Weighted Anderson clusters for the spin-(3/2, ½, ½) Heisenberg branched chain

Each cell n ∈ ℤ has spins aₙ, bₙ and cₙ of lengths 3/2, ½ and ½ (ħ = 1), and

H = Σₙ [aₙ·cₙ + cₙ·aₙ₊₁ + aₙ·bₙ].

Bound the ground-state energy per cell, e, by sharing each coupling among its copies in a finite cluster, equally and then optimally.

Gaps and percentage ranges come from the printed, rounded bounds, and the ranges are rounded outwards (lower ends down, upper ends up).

If the translates of K add up to H, then e is at least K's lowest level. All bounds are verified and rounded outwards. On the consecutive sites a₁, b₁, c₁, a₂ (written a₁…a₂), equal shares give

K = a₁·c₁ + c₁·a₂ + a₁·b₁.

For total spin 2, with a₁ + b₁ and a₁ + b₁ + c₁ of lengths (1, ½), (1, 3/2), (2, 3/2) or (2, 5/2), the matrix is [[−11/4, 1, 0, 0], [1, −7/8, −√15/8, 0], [0, −√15/8, −9/40, √21/5], [0, 0, √21/5, 17/20]]. The sectors of K begin at −(3 + 2√6)/4 ≈ −1.975 for total spin 0 (2 multiplets), −2.635 for 1 (4), −3.197 for 2 (4), −1.331 for 3 (3) and 2.25 for 4 (1). The lowest is a root of 256λ⁴ + 768λ³ − 544λ² − 1296λ − 231. So e ≥ −3.197.

On c₁…a₃, equal shares give

K = a₂·c₂ + (1/2) (c₁·a₂ + c₂·a₃) + a₂·b₂.

The sectors of K begin at −2.604 for total spin ½ (6 multiplets), −3.3121 for 3/2 (8), −2.579 for 5/2 (7), −0.728 for 7/2 (4) and 2.25 for 9/2 (1). So e ≥ −3.313.

The lowest multiplet has ⟨c₁·a₂⟩ = −1.21 and ⟨c₂·a₃⟩ = −0.70. To first order, moving part of a positive coupling to a copy with a higher mean raises the level. Optimizing and rounding gives

K = a₂·c₂ + 0.05 c₁·a₂ + 0.95 c₂·a₃ + a₂·b₂.

The sectors of K begin at −2.619 for total spin ½, −3.1941 for 3/2, −3.119 for 5/2, −1.255 for 7/2 and 2.25 for 9/2. So e ≥ −3.195.

Matrix-product states of bond dimension χ give e ≤ −2.98799 (χ = 2), −3.102 (χ = 4) and −3.106 (χ = 8 to 48). For 10 of the 20 clusters tried, picked by their results, the table has the lower bound with equal shares, that level's total spin, and the bound with optimized shares. A gap is the distance to −3.106 as a fraction of |e| ≈ 3.106.

cluster | spins | states | equal shares | total spin | gap | optimized | gap | time
a₁…a₂ | 4 | 64 | −3.197 | 2 | 2.9% | −3.197 | 2.9% | 0.01 s
a₁…b₂ | 5 | 128 | −3.170 | 3/2 | 2.1% | −3.170 | 2.1% | 0.01 s
a₁…c₂ | 6 | 256 | −3.309 | 1 | 6.5% | −3.170 | 2.1% | 0.05 s
a₁…a₃ | 7 | 1024 | −3.154 | 5/2 | 1.5% | −3.147 | 1.3% | 0.1 s
b₁…c₃ | 8 | 1024 | −3.387 | degenerate | 9.0% | −3.170 | 2.1% | 0.04 s
a₁…b₃ | 8 | 2048 | −3.142 | 2 | 1.2% | −3.136 | 0.97% | 0.09 s
c₁…a₄ | 8 | 2048 | −3.238 | 2 | 4.2% | −3.145 | 1.3% | 0.2 s
a₁…c₃ | 9 | 4096 | −3.231 | 3/2 | 4.0% | −3.136 | 0.97% | 0.3 s
a₁…a₄ | 10 | 16384 | −3.139 | 3 | 1.1% | −3.129 | 0.74% | 0.7 s
b₁…c₄ | 11 | 16384 | −3.287 | degenerate | 5.8% | −3.136 | 0.97% | 1 s

So −3.129 ≤ e ≤ −3.106. The lower bound comes from the row a₁…a₄, whose shares are listed below. Optimized, a₁…b₃ already beats the −3.139 of ten spins with equal shares. The cluster b₁…c₃, which cuts a₁·c₁, a₁·b₁ on the left and c₃·a₄ on the right, leaves an optimized gap of 0.064, which is 2.1 times the 0.030 of a₁…b₃, which cuts c₀·a₁ on the left and a₃·c₃ on the right. On a₁…b₃ optimizing gains 0.006. With the rest kept equal, reweighting aₙ·cₙ alone recovers 27% of the unrounded gain; cₙ·aₙ₊₁ alone, 27%; aₙ·bₙ alone, 62% (separate gains need not add up).

On a₁…a₄, the rounded shares below, listed from left to right, prove e ≥ −3.129. At the optimum, some state of the lowest level gives all copies of a term one mean. The means are uncertified.

term | copies' means at equal shares | new shares | common mean at the optimum | trial state
aₙ·cₙ | −0.99, −0.95, −0.92 | 0.32, 0.52, 0.16 | −0.948 | −0.942
cₙ·aₙ₊₁ | −0.91, −0.94, −1.02 | 0.38, 0.5, 0.12 | −0.955 | −0.942
aₙ·bₙ | −1.24, −1.22, −1.22 | 0.16, 0.49, 0.35 | −1.225 | −1.223

The classical energy is −2.25, so fluctuations deepen it by 38.0 to 39.1%. Linear spin-wave theory gives −3.0487, above [−3.129, −3.106].

With coupling J on aₙ·bₙ, the cluster c₁…a₃ has these rounded best shares. The upper bounds use χ ≤ 16.

J | equal-share bound | shares of cₙ·aₙ₊₁ | e ≥ | e ≤
0.25 | −2.398 | 0, 1 | −2.280 | −2.214
0.5 | −2.697 | 0, 1 | −2.581 | −2.503
1.5 | −3.934 | 0, 1 | −3.819 | −3.721
2 | −4.557 | 0, 1 | −4.442 | −4.341